Counting the vibrational levels of ²⁴Mg⁺–³He

Let ρ = r/(3.4 Å) > 0 be the scaled separation in ²⁴Mg⁺–³He, and u = 1/ρ. Without rotation, in cm⁻¹,

H = −B d²/dρ² + V, B = 0.5443, V = −135.3u⁴ + 343.3u⁶ − 1223.3u⁸ + 1661u¹⁰ − 880.7u¹² + 166.6u¹⁴.

B belongs to the reduced mass 2.679 daltons. V was fitted to counterpoise-corrected CCSD(T) energies in a diffuse triple-zeta basis from 2.8 to 6.3 Å (rms error 0.07% of the depth), so its coefficients are not the true long-range constants. The rounded numbers define H, whose continuum starts at 0.

Bound the number N of negative eigenvalues, and the scattering length of this model. All claims are about this model, not about experiment.

Bounds on the scattering length, and figures marked "at least" or "at most", are rounded outwards (lower ones down, upper ones up).

The substitution ψ(ρ) = ρφ(u) turns ⟨H⟩/B into ∫(φ′² + qφ²)du, where bound states have φ(0) = 0, and

q = V/(Bu⁴) ≈ −248.6 + 630.7u² − 2247u⁴ + 3052u⁶ − 1618u⁸ + 306.1u¹⁰.

The long tail is now a finite well, since q ≥ 0 beyond u ≈ 1.14793. Bargmann's bound is the integral of u|q| over that well, about 163.78 − 273.81 + 857.13 − 1150.21 + 642.93 − 133.56 = 106.26, so N ≤ 106.

The curve Au⁶ − Cu⁴ is solvable at zero energy, by u·exp(−√(A/B)u²/2) times Laguerre polynomials, and gains a level each time C/√(AB) passes 3, 7, 11, …. It lies under V for A = 120 and C = 195.4, as 60.1 + 223.3u² − 1223.3u⁴ + 1661u⁶ − 880.7u⁸ + 166.6u¹⁰ ≥ 0. Then C/√(AB) = 24.18, so N ≤ 6.

By Sturm's oscillation theorem, N is the number of nodes of the solution of φ″ = qφ that decays into the repulsive wall; it need not vanish at u = 0. Enclose q between staircases and integrate from a point beyond which q ≥ 0. The higher staircase, started with φ = 0, raises H and can only lose nodes. The lower one, started with φ′ = 0, can only gain them. On 8 steps of 0.15, with the phase 0.15√(−q) of each step in units of π:

u | q at most | phase | nodes so far | q at least | phase | nodes so far
1.2 to 1.05 | 50 | – | 0 | −88 | 0.45 | 0
1.05 to 0.9 | −87 | 0.45 | 0 | −181 | 0.64 | 1
0.9 to 0.75 | −180 | 0.64 | 1 | −207 | 0.69 | 2
0.75 to 0.6 | −195 | 0.67 | 1 | −207 | 0.69 | 2
0.6 to 0.45 | −189 | 0.66 | 2 | −196 | 0.67 | 3
0.45 to 0.3 | −190 | 0.66 | 3 | −208 | 0.69 | 4
0.3 to 0.15 | −207 | 0.69 | 3 | −236 | 0.73 | 5
0.15 to 0 | −235 | 0.73 | 4 | −249 | 0.75 | 5

These staircases give 4 ≤ N ≤ 5. Once the two counts agree, no level crosses zero between the staircases, and the scattering length −3.4φ′(0)/φ(0) Å lies between theirs. Starting from u = 1.6:

steps | N | scattering length (Å) | time
16 | 4 to 5 | no bound | 40 ms
64 | 5 | [65, 201] | 200 ms
256 | 5 | [85, 131] | 10 ms
1024 | 5 | [100.6, 108.6] | 60 ms
4096 | 5 | [103.6, 105.5] | 200 ms

So ²⁴Mg⁺–³He has exactly 5 vibrational levels in this model. Bargmann's integral is 21.3 times that, and the solvable curve has 1 too many. The semiclassical count, the integer part of ∫√(−q)du/π + 1/4 = 5.147, is right. Gribakin and Flambaum's estimate of the length is −53.6054 tan 4.6474147π = 107.35 Å, which is too high by at least 1.8 Å. Some other isotopes, with 4096 steps:

pair | B | semiclassical | N | scattering length (Å)
²⁵Mg⁺–³He | 0.5419 | 5.16 | 5 | [95.7, 97.4]
²⁶Mg⁺–³He | 0.5397 | 5.17 | 5 | [89.2, 90.7]
²⁴Mg⁺–⁴He | 0.4252 | 5.79 | 5 | [−81.3, −79.9]

Gaps and ratios use the printed bounds unless stated. Intermediate decimals and uncertified values are each rounded from full precision.